CO¹³⁺ at a bond length of 0.4, 5fδ state: a lower bound for an excited state, by cutting at its nodes

An electron moves around two fixed nuclei on the z axis: A, of charge 8, at z = −0.2, and B, of charge 6, at z = 0.2. Its distances are a from A and b from B. In atomic units, without the constant Coulomb energy between A and B,
  H = −∇²/2 + V, with V = −8/a − 6/b.
Use the prolate spheroidal coordinates λ = 5(a + b)/2 and μ = 5(a − b)/2, and let p = λ² − μ², so that λ ≥ 1, −1 ≤ μ ≤ 1 and V = 10μ/p − 70λ/p. The eigenfunctions with angular momentum 2 about the axis can be taken to be (x + iy)² times a function of λ times a function of μ. E is the energy of the one with one node in λ and one node in μ, named here by its united-atom limit. Numerically, E ≈ −3.91544 (computed). The task is to prove E ≥ −3.92 without a basis set.

With the factor (x + iy)² taken out, 0.08p(H + 3.92) acts as the sum of
  L = −(λ² − 1)∂²/∂λ² − 6λ∂/∂λ + 0.3136λ² − 5.6λ and
  M = −(1 − μ²)∂²/∂μ² + 6μ∂/∂μ + 0.8μ − 0.3136μ².
Let F be L's eigenvalue with one node, and G be M's with one node. If −3.92 is replaced by a higher energy, F + G falls, because p > 0, and it vanishes at E. So the claim is that F + G ≥ 0. Numerically F ≈ −5.8745 and G ≈ 5.8955, so the two lower bounds can afford to lose 0.0210 between them.

To bound an eigenvalue with n nodes, cut the range at any n points. Vanishing there is n conditions, so by the min–max principle the eigenvalue is at least the lowest of the pieces' own lowest eigenvalues, for functions that vanish at the cuts. Nothing is lost if the cuts are at the true nodes. By Barta's inequality, a piece's lowest eigenvalue is at least the infimum of w = Lφ/φ, or Mφ/φ, for any smooth φ that is positive inside it. Take φ to be exp(−S) times a factor that vanishes at the cuts, with separate coefficients in S on each piece. Each round works on one variable, and first tries moving its cuts, if any are free to move. If there are none, or that wins back too little of the loss, it adds a term instead. The terms to try are drawn at random from a short list, with some constants sized from the computed mean of λ on its outermost piece. They are judged by the total over the pieces, since moving the cuts can share out a gain. Optimized values are only computed. The losses come from the printed numbers, as does the final percentage, which is rounded up.

A hydrogen-like 5f orbital with this energy has its radial node at r ≈ 1.43. At that distance from the axis in the midplane, λ = √(1 + 25r²), so first cut at λ = 7.2.
On 1 ≤ λ ≤ 7.2, with φ = (7.2 − λ) exp(−αλ),
  w = −α²(λ² − 1) + (6α − 5.6)λ + 0.3136λ² − 2α(λ² − 1)/(7.2 − λ) + 6λ/(7.2 − λ).
The best choice is α ≈ 0.343, for which inf w ≈ −6.75.
On λ ≥ 7.2, with φ = (λ − 7.2) exp(−αλ),
  w = −α²(λ² − 1) + (6α − 5.6)λ + 0.3136λ² + 2α(λ² − 1)/(λ − 7.2) − 6λ/(λ − 7.2).
The best choice is α ≈ 0.476, for which inf w ≈ −6.82.

First cut μ at the node of the united atom's spherical harmonic, μ = 0.
On −1 ≤ μ ≤ 0, with φ = −μ exp(−αμ),
  w = 2α(1 − μ²)/μ + 6 − α²(1 − μ²) + (0.8 − 6α)μ − 0.3136μ².
The best choice is α ≈ 0.000, for which inf w ≈ 4.89.
On 0 ≤ μ ≤ 1, with φ = μ exp(−αμ),
  w = 2α(1 − μ²)/μ + 6 − α²(1 − μ²) + (0.8 − 6α)μ − 0.3136μ².
The best choice is α ≈ 0.028, for which inf w ≈ 6.32.

Round 1. The bounds lose 0.95 on F and 1.0 on G, so work on G. The lowest piece is −1 ≤ μ ≤ 0. A piece's level rises as it shrinks, so adjust the cut numerically, towards equal bounds. Rounded, the new cut is at μ = −0.033, and inf w on the pieces is 5.686 and 5.700.

Round 2. The bounds lose 0.95 on F and 0.21 on G, so work on F. An attempt to move the cut gains little. The piece whose bound is furthest below its own computed level is λ ≥ 7.2, where the best S is about 0.476λ, for which w is −1.19, −6.28, −6.19, 13.59 and 115.70 at λ = 8, 10, 14, 26 and 48. Try another term in S:
  term | inf w on each piece
  ln(10 + λ) | −6.142, −6.296
  λ³ | −6.370, −6.817
  ln(1 + λ) | −5.945, −5.921
On the unbounded piece, λ² or λ³ would send w to −∞, so neither is ever used there, and the last entry in such a row is just the old bound.
Keep ln(1 + λ), which has the highest total, so that S = αλ + β ln(1 + λ).

Round 3. The bounds lose 0.071 on F and 0.21 on G, so work on G. An attempt to move the cut gains little. The piece whose bound is furthest below its own computed level is −0.033 ≤ μ ≤ 1, where the best S is about 0.0992μ, for which w is 6.00, 5.99, 5.92, 5.85 and 5.76 at μ = 0, 0.2, 0.5, 0.7 and 0.9. Try another term in S:
  term | inf w on each piece
  μ⁴ | 5.8501, 5.8667
  μ³ | 5.8661, 5.8835
  μ² | 5.8846, 5.9043
Keep μ², which has the highest total, so that S = αμ + βμ².

Round 4. The bounds lose 0.071 on F and 0.011 on G, so work on F. An attempt to move the cut gains little. The piece whose bound is furthest below its own computed level is 1 ≤ λ ≤ 7.2, where the best S is about 0.58266λ − 1.294 ln(1 + λ), for which w is −5.108, −5.858, −5.940, −5.851 and −5.751 at λ = 1.3, 2.7, 4.1, 5.5 and 6.7. Try another term in S:
  term | inf w on each piece
  λ³ | −5.9028, −5.9205
  λ² | −5.8986, −5.9205
  1/λ | −5.9061, −5.8606
  ln(10 + λ) | −5.8943, −5.8603
Keep ln(10 + λ), which has the highest total, so that S = αλ + β ln(1 + λ) + γ ln(10 + λ).

Round 5. The bounds lose 0.020 on F and 0.011 on G, so work on F. The lowest piece is 1 ≤ λ ≤ 7.2. A piece's level rises as it shrinks, so adjust the cut numerically, towards equal bounds. Rounded, the new cut is at λ = 7.1934, and inf w on the pieces is −5.8833 and −5.8833.

Round 6. The bounds lose 0.0088 on F and 0.011 on G, so work on G. The lowest piece is −1 ≤ μ ≤ −0.033. A piece's level rises as it shrinks, so adjust the cut numerically, towards equal bounds. Rounded, the new cut is at μ = −0.03375, and inf w on the pieces is 5.8952 and 5.8952.

The bounds are now about −5.8833 and 5.8952, whose sum is safely positive. So it is enough to prove F ≥ −5.89 and G ≥ 5.89. On each piece, try subsets of the terms, and keep the fewest that leave room for rounding. Round their coefficients one at a time, optimizing the rest again. With these rounded coefficients, each piece's inequality is one for a polynomial on an interval, and is proved by Bernstein subdivision:
  1 ≤ λ ≤ 7.1934: φ = (7.1934 − λ) exp(−S) with S = 0.465λ − 1.78 ln(1 + λ) + 3 ln(10 + λ) gives w ≥ −5.89
  λ ≥ 7.1934: φ = (λ − 7.1934) exp(−S) with S = 0.5555λ − 1.3 ln(1 + λ) + 0.5 ln(10 + λ) gives w ≥ −5.89
  −1 ≤ μ ≤ −0.03375: φ = (−0.03375 − μ) exp(−S) with S = 0.1μ − 0.017μ² gives w ≥ 5.89
  −0.03375 ≤ μ ≤ 1: φ = (0.03375 + μ) exp(−S) with S = 0.101μ − 0.018μ² gives w ≥ 5.89
Hence F + G ≥ 0, and E ≥ −3.92, which is within 0.12% of the computed E.